Four electrons on a sphere

Four electrons move on a continuous sphere of radius R = 0.5 bohr. In units of R and ħ²/mR², and with angular momenta l, H = Σ½lᵢ² + ΣV over six pairs, with V = 0.5/r along the chord r. E is the lowest level of symmetry ³D°.

Bounds are rounded outwards (lower ones down, upper ones up). Gaps come from the printed numbers.

Shells l = 0, 1, 2, 3, … have energies 0, 1, 3, 6, … This symmetry first occurs in the configuration sp³, and has 1, 1, 3, 5, 3, 1, 6, … multiplets at kinetic energies 3, 4, 6, 7, 8, 9, 10, … So r ≤ 2 gives E ≥ 3 + 6 × 0.25 = 4.5.

In Legendre polynomials 1/r = ΣPₖ and r = 4/3 − (4/5)P₁ − (4/21)P₂ − … By exchange symmetry and angular momentum J, that state and the first of some other symmetries have these numbers of pairs.
pair | J | ⟨1/r⟩ = ⟨P₀⟩ + ⟨P₁⟩ + … | ⟨r⟩ | ³D° | ¹D° | ³P° | ¹P°
sp, antisymmetric | 1 | 1 − 1/3 = 2/3 | 8/5 | 5/2 | 3/2 | 5/2 | 3/2
sp, symmetric | 1 | 1 + 1/3 = 4/3 | 16/15 | 1/2 | 3/2 | 1/2 | 3/2
p², antisymmetric | 1 | 1 + 0 − 1/5 = 4/5 | 48/35 | 3/2 | 3/2 | 3/2 | 3/2
p², symmetric | 0 | 1 + 0 + 2/5 = 7/5 | 44/35 | 0 | 0 | 2/3 | 2/3
p², symmetric | 2 | 1 + 0 + 1/25 = 26/25 | 232/175 | 3/2 | 3/2 | 5/6 | 5/6
For ³D°, first order is 3 + 0.5 × (1.6667 + 0.6667 + 1.2000 + 1.5600), so E ≤ 5.547. Bazley's V ≥ Π(ΠV⁻¹Π)⁻¹Π, with Π projecting on this configuration, puts 1/⟨r⟩ for ⟨1/r⟩, giving 3 + 0.5 × (1.5625 + 0.4688 + 1.0938 + 1.1315) ≈ 5.128, but the untouched levels start at 4, so only that much is proved.

Projecting V + c on all products under a kinetic cut leaves the others above cut − 6c. For example 1/(V + 3.2) ≈ 0.274 − 0.0288P₁ − 0.0229P₂ − 0.0189P₃ − … Against Rayleigh–Ritz there, relative to the Coulomb shift 2.45:
cut | multiplets | c | lower | upper | gap | time
6 | 2 | 0 | 5.178 | 5.505 | 13% | 20 ms
7 | 5 | 0.2 | 5.287 | 5.485 | 8.1% | 30 ms
11 | 20 | 0.9 | 5.373 | 5.462 | 3.6% | 80 ms
15 | 49 | 1.5 | 5.401 | 5.453 | 2.1% | 0.24 s
19 | 105 | 2.2 | 5.409 | 5.451 | 1.7% | 0.54 s
25 | 217 | 3.2 | 5.417 | 5.450 | 1.3% | 5.9 s (with set-up for all rows)
At the last cut c = 0 would give 5.391. Altogether 5.417 ≤ E ≤ 5.450. In the trial state's main configurations, the projected (and trial) state has weight 0.966 (0.959) in sp³, 0.025 (0.030) in s²pd, 0.004 (0.006) in p³d, 0.003 (0.003) in spd² and 0.001 (0.001) in sp²f, and its pairs average P₁ ≈ −0.151 (−0.154), P₂ ≈ −0.052 (−0.054) and P₃ ≈ −0.001 (−0.002).

The same method encloses those other symmetries' lowest levels.
symmetry | first in | first order | lowest level | against E
¹D° | sp³ | 3 + 0.5 × (1.0000 + 2.0000 + 1.2000 + 1.5600) ≈ 5.880 | [5.665, 5.721] | 0.215 to 0.304 above
³P° | sp³ | 3 + 0.5 × (1.6667 + 0.6667 + 1.2000 + 0.9333 + 0.8667) ≈ 5.667 | [5.513, 5.577] | 0.063 to 0.160 above
¹P° | sp³ | 3 + 0.5 × (1.0000 + 2.0000 + 1.2000 + 0.9333 + 0.8667) ≈ 6.000 | [5.784, 5.867] | 0.334 to 0.450 above